Casimir inequalities for the spin-1 Heisenberg chain of linear tetramers

Each cell n ∈ ℤ has spins aₙ, bₙ, cₙ and dₙ of length 1 (ħ = 1), and

H = Σₙ [2 (aₙ·bₙ + cₙ·dₙ) + 3 bₙ·cₙ + dₙ·aₙ₊₁].

Bound the ground-state energy per cell, e, in exact rationals by adding angular momenta.

Bounds and percentage ranges are rounded outwards (lower ends down, upper ends up). The gap and percentages come from the printed bounds.

Averaged over n, let x = ⟨aₙ·bₙ + cₙ·dₙ⟩/2, y = ⟨bₙ·cₙ⟩ and z = ⟨dₙ·aₙ₊₁⟩, so that e = 4x + 3y + z. A block here is two groups of spins, with one coupling inside each and one between them. The pairs in a group of total length A add up to [A(A + 1) − Σs(s + 1)]/2, and groups of lengths A ≥ B have a scalar product in [−B(A + 1), AB]. A block's lowest level, averaged over its images under the lattice's symmetries, is a linear inequality on the means, and a linear program combines these.

Single bonds give x ≥ −2, y ≥ −2 and z ≥ −2, so e ≥ −8 − 6 − 2 = −16.

Blocks of three spins:
- b₁·(a₁ + c₁) ≥ −1×(2 + 1), so x + y ≥ −3 (the last optimum had −4).
- d₁·(c₁ + a₂) ≥ −1×(2 + 1), so x + z ≥ −3 (was −4).
Then e = 3(x + y) + (x + z) ≥ −9 − 3 = −12. An optimal point is x = −1, y = −2, z = −2. Such blocks of four, five or six gain nothing in x, y and z alone.

All two-group blocks of up to six among seven consecutive spins (ordered a₁, b₁, c₁, d₁, a₂, …), with 15 unknowns, stay at −12.

From above, take products of blocks in which two groups at full length are coupled to their least total spin. The projection theorem gives the moments, and a bond between blocks has their product. Periods of 1 and 2 cells were searched.
- Single spins, repeated every cell: point a₁, c₁ up and b₁, d₁ down. Then x = −1, y = −1 and z = −1, so e ≤ −8.
- Pairs: nothing lower was found.
- Up to five spins, repeated every cell: couple a₁ + c₁ (spin 2) with b₁ + d₁ (spin 2) to a singlet, so that, for example, ⟨a₁·b₁⟩ = −3/2. Then x = −3/2, y = −3/2 and z = 0, so e ≤ −21/2 = −10.5.

Numerically, locally translation-invariant density matrices on 7 spins certify e ≥ −11.420 (0.3 s for the best cluster tried), and a matrix-product state of bond dimension 32 certifies e ≤ −11.301 (0.8 s). The gap between the rational bounds −12 and −21/2 is 1.50, about 13% of |e| ≈ 11.301. By the numerical bounds, the rational lower bound's own error is 38 to 47% of that gap.

The matrix-product state has x = −1.4008, y = −1.4726 and z = −1.2804 (uncertified). Its excess over −12 is the sum of each inequality's slack times its multiplier:

inequality | slack | multiplier | product
x + y ≥ −3 | 0.1266 | 3 | 0.3798
x + z ≥ −3 | 0.3188 | 1 | 0.3188

These products, from the rounded means, add up to 0.6986.

With coupling J on the z bonds, e = 4x + 3y + Jz. The inequalities above give:

J | optimal x, y, z | e ≥
0 to 1 | −2, −1, −1 | −11 − J
1 to 12 | −1, −2, −2 | −10 − 2J